Ising model on the tetragonal hyperhoneycomb net, with J₁, J₁′, J₂, W and h

The infinite tetragonal hyperhoneycomb net has sites (0,1,−1), (0,0,0), (0,0,2), (1,0,3), repeated with periods (2,0,0), (0,2,0) and (1,1,6), with metric R² = 3x² + 3y² + z². Each site has a spin σ = ±1, and H = Σ J σᵢσⱼ + Σ W σᵢσⱼσₖ − Σ h σᵢ, counting each pair once, with couplings labelled by symmetry class. W acts on every image of the triangle (0,1,−1), (0,0,0), (0,0,2) (2 per site).

class | R² | example | pairs per site
1 | 4 | (0,1,−1) to (0,0,0), Δz = ±1 | 1
1′ | 4 | (0,0,0) to (0,0,2), Δz = ±2 | 1/2
2 | 12 | (0,0,0) to (1,0,3), Δz = ±3 | 2

Bound the ground-state energy per site, E₀, for (J₁, J₁′, J₂, W, h) = (3, 2, 1, 1, 1), (−4, −3, 1, 1, 8) and (−3, 1, 2, 1, 1).

With spatial averages M = ⟨σ⟩, C = ⟨σᵢσⱼ⟩ and T = ⟨σᵢσⱼσₖ⟩, the energy per site is E = J₁C₁ + (1/2)J₁′C₁′ + 2J₂C₂ + 2WT − hM. An inequality that holds in every state of a small cluster can be averaged over all the cluster's symmetry images. That makes it a linear constraint on these moments in any configuration, periodic or not. Below, a, b, c, … are the values on a cluster's sites, in order, and brackets give the classes of their pairs. Each step adds a constraint that the last optimum violates, and minimizes E again. The steps were picked from a wider search, with the final certificate known.

For (3, 2, 1, 1, 1), E = −M + 3C₁ + C₁′ + 2C₂ + 2T. Term by term, E ≥ −9 at the moments (M, C₁, C₁′, C₂, T) = (1, −1, −1, −1, −1).
On the pair a (0,0,0), b (1,0,3) [in class 2], L₁ = ⟨(1−a)(1−b)⟩ = 1 − 2M + C₂ ≥ 0. It was −2 at the last optimum; now linear programming gives E ≥ −8 at (0, −1, −1, −1, −1).
On the triangle a (0,1,−1), b (0,0,0), c (0,0,2) [ab in class 1; bc in 1′; ac in 2], ⟨(a+b+c)²⟩ = 3 + 2C₁ + 2C₁′ + 2C₂ ≥ 1, as the sum is odd, so L₂ = 1 + C₁ + C₁′ + C₂ ≥ 0. It was −2; now E ≥ −6 at (0, −1, 1, −1, −1).
On (0,1,−1), (0,0,0), (0,0,2) [ab in 1; bc in 1′; ac in 2; abc in T], L₃ = ⟨(1−a)(1−b)(1+c)⟩ = 1 − M + C₁ − C₁′ − C₂ + T ≥ 0. It was −1; now E ≥ −5 at (0, −1/2, 1/2, −1, −1).
On the sites of L₃, L₄ = ⟨(1+a)(1+b)(1+c)⟩ = 1 + 3M + C₁ + C₁′ + C₂ + T ≥ 0. It was −1; now E ≥ −13/3 at (1/3, −1/3, −1/3, −1/3, −1).
The certificate is E + 13/3 = L₁ + (4/3)L₂ + L₃ + (2/3)L₄ + (1/3)(1 + T), in which no term is negative. From above, a search of periodic cells suggests σ = −1 only where z ≡ 0, 5 mod 9 (12-site cell). Per cell 8 of 12, 4 of 6 and 16 of 24 pairs are antiparallel, which matches the optimum, so E₀ = −13/3.
Relative to the ordering energy (a uniformly random configuration’s energy minus this one’s), 13/3, the gap went 108%, 85%, 38%, 15%, 0, and dropping one constraint reopens it to 15% (L₁), 27% (L₂), 31% (L₃) or 15% (L₄). For general couplings the multipliers are (4J₂ − J₁′)/2 on L₁, (J₁ + 2J₁′ − 4J₂ + h)/3 on L₂, (2J₁ − J₁′)/4 on L₃, (2J₁ − 5J₁′ + 16J₂ − 4h)/12 on L₄ and (2J₁′ + 6W + h − 2J₁ − 4J₂)/3 on (1 + T). Varying h alone, the proof holds for 0 ≤ h ≤ 3.

For (−4, −3, 1, 1, 8), E = −8M − 4C₁ − (3/2)C₁′ + 2C₂ + 2T. With L₁ to L₄, E ≥ −65/6 at (1/3, 1, 1, −1/3, −1).
On the sites of L₃, L₅ = ⟨(1−a)(1+b)(1−c)⟩ = 1 − M − C₁ − C₁′ + C₂ + T ≥ 0. It was −8/3; now E ≥ −21/2 at (1, 1, −1, 1, −1).
On (0,0,0), (0,0,2) [in class 1′], L₆ = ⟨(1−a)(1−b)⟩ = 1 − 2M + C₁′ ≥ 0. It was −2; now E ≥ −19/2 at (1, 1, 1, 1, 1).
The certificate is E + 19/2 = 2L₅ + (1/2)L₆ + 5(1 − M) + 2(1 − C₁). Take σ = +1 everywhere. Per cell 0 of 4, 0 of 2 and 0 of 8 pairs are antiparallel, which matches the optimum, so E₀ = −19/2.
Relative to the ordering energy, 19/2, the gap went 14%, 11%, 0, and dropping one constraint reopens it to 14% (L₅) or 11% (L₆). For general couplings the multipliers are 2J₂ − 2W on L₁, 2W on L₅, (J₁′ + 4W)/2 on L₆, h − J₁′ − 4J₂ − 2W on (1 − M) and −J₁ − 2W on (1 − C₁). Varying J₂ alone, the proof holds for 1 ≤ J₂ ≤ 9/4. Above 9/4 the structure is beaten by σ = −1 only where 2x + z ≡ 0, 3 mod 4 (4-site cell), with moments (0, 1, −1, −1, 0).

For (−3, 1, 2, 1, 1), E = −M − 3C₁ + (1/2)C₁′ + 4C₂ + 2T. With L₁ to L₆, E ≥ −15/2 at (0, 1, −1, −1, 0).
The certificate is E + 15/2 = (1/4)L₄ + (7/4)L₅ + (3/2)(1 − C₁) + 2(1 + C₁′) + 2(1 + C₂). Take σ = −1 only where 2x + z ≡ 0, 3 mod 4 (4-site cell). Per cell 0 of 4, 2 of 2 and 8 of 8 pairs are antiparallel, which matches the optimum, so E₀ = −15/2.
Relative to the ordering energy, 15/2, dropping one constraint reopens the gap to 13% (L₄) or 20% (L₅). As M = (1/4)L₄ − (1/4)L₅ + (1/2)(1 − C₁) − (1/2)(1 + C₁′), any configuration within ε of E₀ has −(1/4)ε ≤ M ≤ ε.

The searches whose results were kept took 0.02 s, with candidate clusters and inequalities already listed.